Weighted clusters for the spin-1/2 J–Q model on a modulated pyrochlore lattice, J = (0.4, 0.3, 0.3, 1), Q = 0.5

Spins 1/2 sit on an infinite pyrochlore lattice with a periodic pattern of couplings. Its 3D cell has eight sites (A1 to A4, B1 to B4), and A4(0,0,1) is A4 shifted by (0,0,1) cells. Each cell's 24 bonds form four symmetry classes:
class 1, J₁ = 0.4: A1–A2, A1–A3, A2–A4, A3–A4(0,0,1) (making chains)
class 2, J₂ = 0.3: A1–B1, A1–B1(1,0,0), A2–B3, A2–B3(0,1,0), A3–B4, A3–B4(0,−1,0), A4–B2, A4–B2(−1,0,0) (making chains)
class 3, J₃ = 0.3: B1–B3(−1,1,0), B1–B4, B2–B3, B2–B4(1,−1,−1) (making chains)
class 4, J₄ = 1: A1–B3(0,1,0), A1–B4, A2–B1(1,0,0), A2–B2, A3–B1, A3–B2(−1,0,1), A4–B3, A4–B4(0,−1,−1) (making chains)
H = Σ J Sᵢ·Sⱼ − Q Σ R counts each bond once, with Q = 0.5 and ħ = 1. Each cell has a term R on the rings A1–A2–B1(1,0,0)–B3(0,1,0), A1–A3–B1–B4, A2–A4–B3–B2 and A3–A4(0,0,1)–B4(0,−1,0)–B2(−1,0,1). On a ring 1–2–3–4, R = Π₁₂Π₃₄ + Π₁₄Π₂₃, with the singlet projector Πᵢⱼ = 1/4 − Sᵢ·Sⱼ. Bound the ground-state energy per site, e.

Bounds are rounded outwards (lower ones down, upper ones up). Gaps and percentages come from the printed numbers.

Let c₁, c₂, c₃, c₄ be the means of ⟨S·S⟩ over each class and r that of ⟨R⟩ over the rings. Then e = 0.2 c₁ + 0.3 c₂ + 0.15 c₃ + c₄ − 0.25 r. One bond has S·S = −3/4, 1/4 at total spin 0, 1, with levels −0.3, 0.1 in class 1; −0.225, 0.075 in classes 2 and 3; −0.75, 0.25 in class 4. R lies between 0 and 3/2. Term by term, e ≥ −(1/2) × 0.3 − (3/2) × 0.225 − (3/2) × 0.75 = −1.6125.

Any state bounds e from above. These repeat a unit along the given cell vectors, perhaps with commuting or disjoint gates on top, so that interval arithmetic can evaluate them on the infinite lattice.
optimized unit | repeated by | e ≤
eight unentangled spins | (1,0,0) (0,1,0) (0,0,1) | −0.3875 + 10⁻⁶
one 16-site cluster | (1,0,0) (0,1,1) (0,1,−1) | −0.5896
one 16-site cluster joined by four 4-site gates | (1,0,0) (0,1,1) (0,1,−1) | −0.6079

For Anderson's cluster bound, spread one cell's total couplings, 1.6 for c₁, 2.4 for c₂, 1.2 for c₃, 8 for c₄ and −2 for r, over the matching terms in a cluster, to make an operator W. Averaged over its symmetry copies, ⟨W⟩ = 8e in the ground state, so e ≥ λ/8 for its lowest eigenvalue λ. The weights can be tuned, and other terms added with weights that cancel over equivalent places, since neither changes that average. These are five of 46 clusters tried with tuned weights, each the best trade-off of bound and simplicity in its size range, except III, picked as a weaker contrast:
I, a triangle with three of its ten neighbours: A1, A3, B1, B4, A2, B3(0,1,0)
II, a triangle with five of its ten neighbours: A1, A3, B1, B4, A2, B1(1,0,0), B3(0,1,0), A2(−1,0,0)
III, a tetrahedron with six of its twelve neighbours: A1, A3, B1, B4, A1(−1,0,0), A3(0,1,0), A2(−1,0,0), A4(0,1,1), B3(−1,1,0), B2(−1,1,1)
IV, A1 with its six neighbours and four further sites: A1, A2, A3, B1, B1(1,0,0), B4, B3(0,1,0), A2(−1,0,0), A3(1,0,0), B4(1,0,0), B3(−1,1,0)
V, B1 with its six neighbours and six further sites: B1, A1, A1(−1,0,0), A3, A2(−1,0,0), B4, B3(−1,1,0), A2, A3(−1,0,0), B3(0,1,0), B4(−1,0,0), B1(1,0,0), B1(−1,0,0)

The table has certified lower bounds on e, with the number of free weights in brackets. The gap is from a row's best bound to the best trial state's energy, relative to 0.5767, that state's depth below the infinite-temperature energy −0.03125.
cluster | sites | bonds by class | equal weights | tuned weights | added pair terms | added four-site terms | gap | seconds
I | 6 | 2+3+1+3 | −0.9338 | −0.7628 (5) | −0.7583 (6) | −0.7540 (12) | 25% | <0.1
II | 8 | 2+4+2+5 | −0.7894 | −0.7098 (10) | −0.7089 (13) | −0.7083 (61) | 17% | 0.3
III | 10 | 3+6+3+6 | −0.8498 | −0.7566 (7) | −0.7521 (10) | −0.7517 (58) | 25% | 0.6
IV | 11 | 2+6+4+6 | −0.7770 | −0.6998 (5) | −0.6995 (6) | −0.6977 (12) | 16% | 0.5
V | 13 | 4+8+4+8 | −0.7895 | −0.6975 (9) | −0.6971 (12) | not run | 15% | 2
On V, tuned weights close 51% of the gap from −0.7895 and added pair terms 0.22%. The 8 sites of II beat the 10 of III by 0.0434.

Number the sites of V from 1 to 13. Each row's terms share its weight evenly.
for | terms | equal weight | mean in a ground state of that W | tuned weight
c₁ | 2–4, 3–5 | 0.8 | −0.159 | 0.77
c₁ | 2–8, 3–9 | 0.8 | −0.106 | 0.83
c₂ | 1–2, 1–3 | 0.6 | 0.087 | 0.34
c₂ | 2–12, 3–13 | 0.6 | 0.090 | 0.25
c₂ | 4–6, 5–7 | 0.6 | 0.196 | 1.36
c₂ | 8–10, 9–11 | 0.6 | 0.109 | 0.45
c₃ | 1–6, 1–7 | 0.6 | −0.167 | 1.36
c₃ | 10–12, 11–13 | 0.6 | −0.129 | −0.16
c₄ | 1–4, 1–5 | 2 | −0.479 | 3.9
c₄ | 2–6, 3–7 | 2 | −0.437 | 1.96
c₄ | 2–10, 3–11 | 2 | −0.523 | 2.62
c₄ | 8–12, 9–13 | 2 | −0.730 | −0.48
r | 2–4–1–6, 3–5–1–7 | −1 | 0.799 | −1.4
r | 2–8–12–10, 3–9–13–11 | −1 | 1.077 | −0.6
Equal weights let c₄ be −0.730 on 8–12 but −0.437 on the equivalent 2–6. Tuning gives these two terms the weights −0.24 and 0.98, and both means become −0.478 in a mixture of the tuned W's lowest states. For total Sᶻ = 3/2, 5/2, 7/2, 9/2, 11/2, W's lowest levels are −5.5810, −5.5810, −5.5810, −3.0127, −0.3981, and no other sector goes below the least of them. With these rounded weights, interval Cholesky factorization proves W ≥ −5.5810, so e ≥ −0.6977. The table's −0.6975 comes from a separate certificate, with the weights tuned to seven decimals.

The best lower bound is the table's entry for V with added pair terms, whose certificate isn't printed. So −0.6971 ≤ e ≤ −0.6079, which is 0.2204 to 0.3096 below the unentangled state's −0.3875. Diagonalizing 16 sites with periods (1,1,0) (1,−1,0) (0,0,1) gives an uncertified −0.6950.
uncertified mean | optimum of cluster V | best trial state | difference × coefficient in e
c₁ | −0.1155 | −0.1546 | −0.0078
c₂ | 0.0773 | 0.1244 | 0.0141
c₃ | −0.1140 | −0.1497 | −0.0054
c₄ | −0.4780 | −0.4178 | 0.0602
r | 0.8080 | 0.6968 | 0.0278
The last column adds up to 0.0889, which differs from cluster V's gap of 0.0892 owing to rounding.

Retuning cluster V, without added terms, at other values of Q gives these bounds, beside some of its uncertified means:
Q | e ≥ | r
−0.1 | −0.4674 | 0.71
0.1 | −0.5407 | 0.75
0.3 | −0.6177 | 0.79
0.7 | −0.7794 | 0.83
0.9 | −0.8629 | 0.84
1.3 | −1.0335 | 0.86
Used as a trial state at another Q, the original ground state has energy e + (−0.5 r)(Q − 0.5), which can't be below that row's bound. Since e ≤ −0.6079, Q = 1.3 gives r ≤ (−1.0335 + 0.6079)/(−0.4) ≤ 1.064 and Q = −0.1 gives r ≥ (−0.4674 + 0.6079)/0.3 ≥ 0.468.